Positive operators on two qubits: is (A + B)² ≥ A²?

X, Y, Z are Pauli matrices, and a string is a product of them. Show that A and B are nonnegative, and decide whether (A + B)² ≥ A², as it would be for numbers.
  (a) A = 5 + 3X₁ + X₂ + Y₁Y₂; B = 3 + 2X₁X₂ + Z₁Z₂
  (b) A = 5 + X₁ + 3X₂ + Y₁Y₂; B = 3 + X₁X₂ + 2Z₁Z₂
  (c) A = 5 + 3X₁ + X₂ + Y₁Y₂; B = 4 + X₁X₂ − 3Z₁Z₂
  (d) A = 8 + 3X₁ − 4X₂ − Y₁Y₂; B = 5 + X₁X₂ − 3Z₁Z₂

Bounds are rounded outwards (lower ones down, upper ones up).

(a) A sum Σ aP of mutually anticommuting strings squares to Σ a², so it is at least −√(Σ a²). Splitting the terms into such groups,
  3X₁ + Y₁Y₂ ≥ −√(9 + 1) = −√10
  X₂ ≥ −1
and A ≥ 4 − √10 ≥ 0.83. Likewise
  2X₁X₂ + Z₁Z₂ ≥ −3 (term by term)
and B ≥ 0. If A and B commuted, that would settle it. But AB − BA = −6iY₁Z₂ − 2iZ₁Y₂.

Anticommuting pairs drop out of the symmetric product: AB + BA = 30 + 18X₂ + 22X₁ + 6Z₁Z₂ + 18X₁X₂ + 6Y₁Y₂, and B² = 14 − 4Y₁Y₂ + 12X₁X₂ + 6Z₁Z₂. The question is whether M = (A + B)² − A² = AB + BA + B² = 44 + 2H is nonnegative, where H = 9X₂ + 11X₁ + 6Z₁Z₂ + 15X₁X₂ + Y₁Y₂.

Take the state (unnormalized, with Z = 1 on ↑):
  |↑↑⟩ + 6|↑↓⟩ − 6|↓↑⟩ − |↓↓⟩ on sites 1 and 2, with ⟨X₁⟩ = −12/37, ⟨X₂⟩ = 12/37, ⟨X₁X₂⟩ = −1, ⟨Y₁Y₂⟩ = ⟨Z₁Z₂⟩ = −35/37
This gives ⟨H⟩ = 9·(12/37) + 11·(−12/37) + 6·(−35/37) + 15·(−1) − 35/37 = −824/37 ≤ −22.2702. Then ⟨M⟩ = 44 + 2·(−824/37) = −20/37 ≤ −0.5405, so the inequality is false. M's least eigenvalue (uncertified) is about −0.560.

(b) Grouping the terms,
  3X₂ + Y₁Y₂ ≥ −√(9 + 1) = −√10
  X₁ ≥ −1
and A ≥ 4 − √10 ≥ 0.83. Likewise
  X₁X₂ + 2Z₁Z₂ ≥ −3 (term by term)
and B ≥ 0. But AB − BA = −4iY₁Z₂ − 12iZ₁Y₂.

Now AB + BA = 30 + 20X₂ + 12X₁ + 18Z₁Z₂ + 6X₁X₂ + 6Y₁Y₂, and B² = 14 − 4Y₁Y₂ + 6X₁X₂ + 12Z₁Z₂. The question is whether M = AB + BA + B² = 44 + 2H is nonnegative, where H = 10X₂ + 6X₁ + 15Z₁Z₂ + 6X₁X₂ + Y₁Y₂.

Take the state:
  |↑↑⟩ − 7|↑↓⟩ + 7|↓↑⟩ − |↓↓⟩ on sites 1 and 2, with ⟨X₁⟩ = 7/25, ⟨X₂⟩ = −7/25, ⟨X₁X₂⟩ = −1, ⟨Y₁Y₂⟩ = ⟨Z₁Z₂⟩ = −24/25
This gives ⟨H⟩ = 10·(−7/25) + 6·(7/25) + 15·(−24/25) + 6·(−1) − 24/25 = −22.48. Then ⟨M⟩ = 44 + 2·(−22.48) = −0.96, so the inequality is false. M's least eigenvalue is about −0.985.

(c) Grouping the terms,
  3X₁ + Y₁Y₂ ≥ −√(9 + 1) = −√10
  X₂ ≥ −1
and A ≥ 4 − √10 ≥ 0.83. Likewise
  X₁X₂ − 3Z₁Z₂ ≥ −4 (term by term)
and B ≥ 0. But AB − BA = 18iY₁Z₂ + 6iZ₁Y₂.

Now AB + BA = 40 + 14X₂ + 26X₁ − 32Z₁Z₂ + 16X₁X₂ + 8Y₁Y₂, and B² = 26 + 6Y₁Y₂ + 8X₁X₂ − 24Z₁Z₂. The question is whether M = AB + BA + B² = 66 + 2H is nonnegative, where H = 7X₂ + 13X₁ − 28Z₁Z₂ + 12X₁X₂ + 7Y₁Y₂.

Take the state:
  7|↑↑⟩ + |↑↓⟩ − |↓↑⟩ − 7|↓↓⟩ on sites 1 and 2, with ⟨X₁⟩ = −7/25, ⟨X₂⟩ = 7/25, ⟨X₁X₂⟩ = −1, ⟨Y₁Y₂⟩ = ⟨Z₁Z₂⟩ = 24/25
This gives ⟨H⟩ = 7·(7/25) + 13·(−7/25) − 28·(24/25) + 12·(−1) + 7·(24/25) = −33.84. Then ⟨M⟩ = 66 + 2·(−33.84) = −1.68, so the inequality is false. M's least eigenvalue is about −1.681.

(d) Grouping the terms,
  −4X₂ − Y₁Y₂ ≥ −√(16 + 1) = −√17
  3X₁ ≥ −3
and A ≥ 5 − √17 ≥ 0.87. Likewise
  X₁X₂ − 3Z₁Z₂ ≥ −4 (term by term)
and B ≥ 1. But AB − BA = 18iY₁Z₂ − 24iZ₁Y₂.

Now AB + BA = 80 − 34X₂ + 22X₁ − 46Z₁Z₂ + 10X₁X₂ − 10Y₁Y₂, and B² = 35 + 6Y₁Y₂ + 10X₁X₂ − 30Z₁Z₂. The question is whether M = AB + BA + B² = 115 + 2H is nonnegative, where H = −17X₂ + 11X₁ − 38Z₁Z₂ + 10X₁X₂ − 2Y₁Y₂.

Take the state:
  3|↑↑⟩ + |↑↓⟩ − |↓↑⟩ − 3|↓↓⟩ on sites 1 and 2, with ⟨X₁⟩ = −3/5, ⟨X₂⟩ = 3/5, ⟨X₁X₂⟩ = −1, ⟨Y₁Y₂⟩ = ⟨Z₁Z₂⟩ = 4/5
This gives ⟨H⟩ = −17·(3/5) + 11·(−3/5) − 38·(4/5) + 10·(−1) − 2·(4/5) = −294/5 = −58.8. Then ⟨M⟩ = 115 + 2·(−58.8) = −2.6, so the inequality is false. M's least eigenvalue is about −2.652.